Ground-state energy in 10 dimensions of matter with the Riesz repulsion 1/r¹¹

Identical classical particles lie in 10 dimensions at mean density 1, with the pair energy v(r) = 1/r¹¹. Bound e₀, the infimum of the energy per particle e over all periodic configurations, with any cell and any number of particles in it.

Bounds are rounded outwards (lower ones down, upper ones up). Gaps come from the printed bounds.

The potential is a mixture of Gaussians, v = ∫ exp(−τr²) dμ with dμ = τ^(9/2) dτ/Γ(11/2). Each is positive and has a positive transform, so it contributes at least the larger of 0 and [(π/τ)⁵ − 1]/2. So split v at τ = π into the narrow part s = Γ(11/2, πr²)/(Γ(11/2) r¹¹) and the wide part w, with ŵ(k) = ∫₀^π (π/τ)⁵ exp(−π²k²/τ) dμ. Poisson summation gives
e = b + ½ Σ n s(r) + ½ Σ m ŵ(k),
where n is the mean number of partners at distance r, m ≥ 0 is the Bragg intensity at |k| > 0 (1 for each reciprocal vector of a lattice), and transforms use exp(−2πik·x). Both sums are nonnegative, as in Onsager's argument, so e₀ ≥ b = [ŵ(0) − w(0)]/2 ≈ (20.7251 − 1.8841)/2, which rounds down to 9.4205.

Crystals, with both sums taken over all shells and their tails bounded:
crystal | first two r (n) | ½ Σ n s | first two k (m) | ½ Σ m ŵ | e, at most
D₁₀⁺ | 1.414 (180), 1.581 (512) | 0.903 | 1.414 (180), 1.581 (512) | 0.346 | 10.670
D₁₀ | 1.32 (180), 1.866 (3380) | 1.9565 | 1.072 (20), 1.516 (180) | 0.7259 | 12.103
A₁₀ | 1.254 (110), 1.774 (1980) | 2.546 | 1.075 (22), 1.442 (110) | 0.794 | 12.761
D₁₀* | 1.072 (20), 1.516 (180) | 3.9796 | 1.32 (180), 1.866 (3380) | 0.6038 | 14.004
A₁₀* | 1.075 (22), 1.442 (110) | 4.293 | 1.254 (110), 1.774 (1980) | 0.697 | 14.411
ℤ¹⁰ | 1 (20), 1.414 (180) | 9.2604 | 1 (20), 1.414 (180) | 1.2904 | 19.972

The sums can't both be small. For any radial Schwartz function g, Σ n g(r) − Σ m ĝ(k) = ĝ(0) − g(0), so g ≤ s and ĝ ≥ −ŵ give Cohn and Kumar's bound e₀ ≥ b + [ĝ(0) − g(0)]/2. One shell, the same in r and k, satisfies this identity for every cubic in x = πr² times e⁻ˣ if 2x² − 21x + 42 = 0 and n = m = eˣ/((2/5)x − 1). The larger root is x = 7.812, so r = 1.5769 and n = 1162. A cubic can thus gain at most (1162/2)(0.001039 + 0.0004574), which rounds up to 0.870. With x = πr² and y = πk², the transform takes x, x², x³ times e⁻ˣ to 5 − y, 30 − 12y + y², 210 − 126y + 21y² − y³ times e⁻ʸ. So
g = (0.175 + 0.122x + 0.156x² − 0.017x³) e⁻ˣ has
ĝ = (1.895 + 0.148y − 0.201y² + 0.017y³) e⁻ʸ.
Interval arithmetic proves both inequalities for this pair, which gains 0.86: e₀ ≥ 10.28.

Optimized polynomials, verified in the same way. Gaps are relative to the upper bound. The shells (uncertified) are the first with a weight over 0.001 in the relaxed optimum, the cheapest n, m ≥ 0 that obey Poisson's formula to that degree. No configuration need have them.
degree | r (n) | k (m) | lower bound | gap | seconds
3 | 1.577 (1162) | 1.577 (1162) | 10.289 | 3.6% | 0.07
7 | 1.521 (723), 2.152 (1.64×10⁴) | 1.521 (723), 2.153 (1.64×10⁴) | 10.464 | 1.9% | 0.09
11 | 1.509 (649), 2.086 (10338) | 1.509 (649), 2.086 (10338) | 10.503 | 1.6% | 0.1
19 | 1.505 (626), 2.062 (8640) | 1.505 (626), 2.062 (8640) | 10.515 | 1.5% | 0.1
31 | 1.505 (624), 2.06 (8465) | 1.504 (624), 2.06 (8465) | 10.516 | 1.4% | 0.2
So 10.516 ≤ e₀ ≤ 10.670.

On the D₁₀⁺ crystal, the slack n (s − g)/2 or m (ŵ + ĝ)/2 of the last g is shared as 41.0% at r = 1.414, 16.1% at r = 1.581, 2.1% at r = 2, 24.1% at k = 1.414, 11.5% at k = 1.581, 1.8% at k = 2 and 3.4% farther out.

With the g of degree 31, Σ n (s − g) is at most twice the gap of 0.154 in any configuration at least as good as the best crystal here. For r ≤ 1.2, s − g ≥ 0.047, so a particle averages at most 6.6 partners there, where an ideal gas has 16.